The third electron miniband of an InGaAs-based superlattice with seven layers in 26.3 nm

At zero in-plane momentum, an electron's envelope u(z) has H = −(d/dz) p (d/dz) + V, with p = (38.1/m) meV nm² for a relative mass m. These model layers repeat without end:

layer | material | d (nm) | V (meV) | m
1 | In0.52Al0.48As | 3 | 520 | 0.075
2 | In0.53Ga0.47As | 6 | 0 | 0.043
3 | In0.52Al0.48As | 0.8 | 520 | 0.075
4 | In0.53Ga0.47As | 5 | 0 | 0.043
5 | In0.52Al0.48As | 2 | 520 | 0.075
6 | In0.53Ga0.47As | 7 | 0 | 0.043
7 | InP | 2.5 | 240 | 0.08

Enclose miniband 3 for all Bloch vectors, in meV.

All bounds are rounded outwards (lower ones down, upper ones up). Widths, gaps and percentages come from the printed bounds.

A free (Neumann) cut lets u jump, so it can only lower the levels. A hard (Dirichlet) one forces u = 0, and can only raise them. Neither leaves any dependence on the Bloch vector. Cutting all seven interfaces leaves boxes with levels V + p(jπ/d)², from j = 0 if free and j = 1 if hard. Here p ≈ 508.0, 886.0, 508.0, 886.0, 508.0, 886.0, 476.3 and pπ²/d² ≈ 557.1, 242.9, 7834, 349.8, 1253, 178.5, 752.1. Rounded outwards, the free levels start 0, 0, 0, 178 and the hard ones 179, 243, 350, 714.

Cutting through the middles of layers 1, 3 and 5 leaves three wells.

between layers | lowest free levels ≥ | lowest hard levels ≤
1 and 3 | 67.93, 331.34 | 130.74, 535.17
3 and 5 | 78.58, 407.10 | 182.16, 753.65
5 and 1 | 63.62, 257.28 | 74.98, 301.79

Sorted, these put miniband 3 in [78.58, 182.16] and miniband 4 above 257.28, which proves a gap between them.

Each level is certified by a count. A layer's solution with end values u and w gives ⟨H − E⟩ = a(u² + w²) − 2buw, where q = √(|E − V|/p), a = pq cot qd and b = pq/sin qd (hyperbolic if E < V). Adding these forms gives an exact Schur complement, a cyclic matrix in which neighbouring interfaces couple by −b (the last by +b if u is antiperiodic). So the levels below E number Σ ⌊qd/π⌋, over layers with E > V, plus that matrix's negative pivots (Wittrick–Williams).

By Floquet theory the bottom of miniband 3 is the third periodic level. At E = 144.03, with p and q unrounded in the later columns:

layer | E − V | q | qd | a | b
1 | −375.97 | 0.8603 | 2.581 | 442.066 | 66.555
2 | 144.03 | 0.4032 | 2.419 | −405.245 | 540.223
3 | −375.97 | 0.8603 | 0.688 | 732.229 | 587.509
4 | 144.03 | 0.4032 | 2.016 | −170.411 | 395.799
5 | −375.97 | 0.8603 | 1.721 | 465.947 | 161.598
6 | 144.03 | 0.4032 | 2.822 | −1080.390 | 1137.919
7 | −95.97 | 0.4489 | 1.122 | 264.475 | 155.697

From the interface before layer 1, the diagonal is 706.541, 36.821, 326.984, 561.818, 295.536, −614.443, −815.915 and the corner entry −155.697. These rounded entries have pivots 707, 30.6, −9225, 599, 34.1, −1380, 1.0, of the same signs as the exact ones, so the count is 0 + 2 = 2 and the bottom is above 144.03.

The top of miniband 3 is the third antiperiodic level. At E = 144.72:

layer | E − V | q | qd | a | b
1 | −375.28 | 0.8595 | 2.578 | 441.684 | 66.653
2 | 144.72 | 0.4041 | 2.425 | −410.985 | 545.103
3 | −375.28 | 0.8595 | 0.688 | 732.056 | 587.591
4 | 144.72 | 0.4041 | 2.021 | −172.943 | 397.666
5 | −375.28 | 0.8595 | 1.719 | 465.614 | 161.722
6 | 144.72 | 0.4041 | 2.829 | −1108.019 | 1164.446
7 | −95.28 | 0.4473 | 1.118 | 263.982 | 155.915

From the interface before layer 1, the diagonal is 705.666, 30.699, 321.071, 559.113, 292.671, −642.405, −844.037 and the corner entry 155.915. These rounded entries have pivots 706, 24.4, −11855, 588, 23.8, −1740, −1.0, of the same signs as the exact ones, so the count is 0 + 3 = 3 and the top is below 144.72.

Bisecting on the same count gives the levels for each choice of cut:

cut at | bottom ≥ | top ≤ | excess over the last row's width | time
every interface | 0 | 350 | 5.1×10⁴% | –
every barrier | 78.58 | 182.16 | 1.5×10⁴% | 0.5 s
middle of layer 1 only | 142.08 | 146.93 | 610% | 0.1 s on average
middle of layer 2 only | 98 | 277 | 2.6×10⁴% | –
middle of layer 3 only | 89.6 | 161.1 | 1.0×10⁴% | –
middle of layer 4 only | 124 | 274 | 2.2×10⁴% | –
middle of layer 5 only | 134.5 | 155.5 | 2975% | –
middle of layer 6 only | 83 | 243 | 2.3×10⁴% | –
middle of layer 7 only | 143.81 | 145.03 | 79% | –
no cut | 144.034 | 144.717 | – | 93 ms

The free cut in layer 3 loses about 54 at the bottom. Adding γu² just after it and subtracting γu² just before it changes nothing in the uncut crystal, but makes the bound 133.371 at γ = 730, 143.830 at γ = 1500 and 133.742 at γ = 2900 meV nm. These γ are chosen from the uncut crystal's edge state, as about half, once and twice its p(du/dz)/u ≈ 1468 there.

With no cut, the bottom is also at most 144.035 and the top at least 144.716, so the width lies in [0.681, 0.683]. Miniband 2 ends in [78.861, 78.862], so the gap below lies in [65.172, 65.174]. Miniband 4 starts in [276.419, 276.420], so the gap above lies in [131.702, 131.704].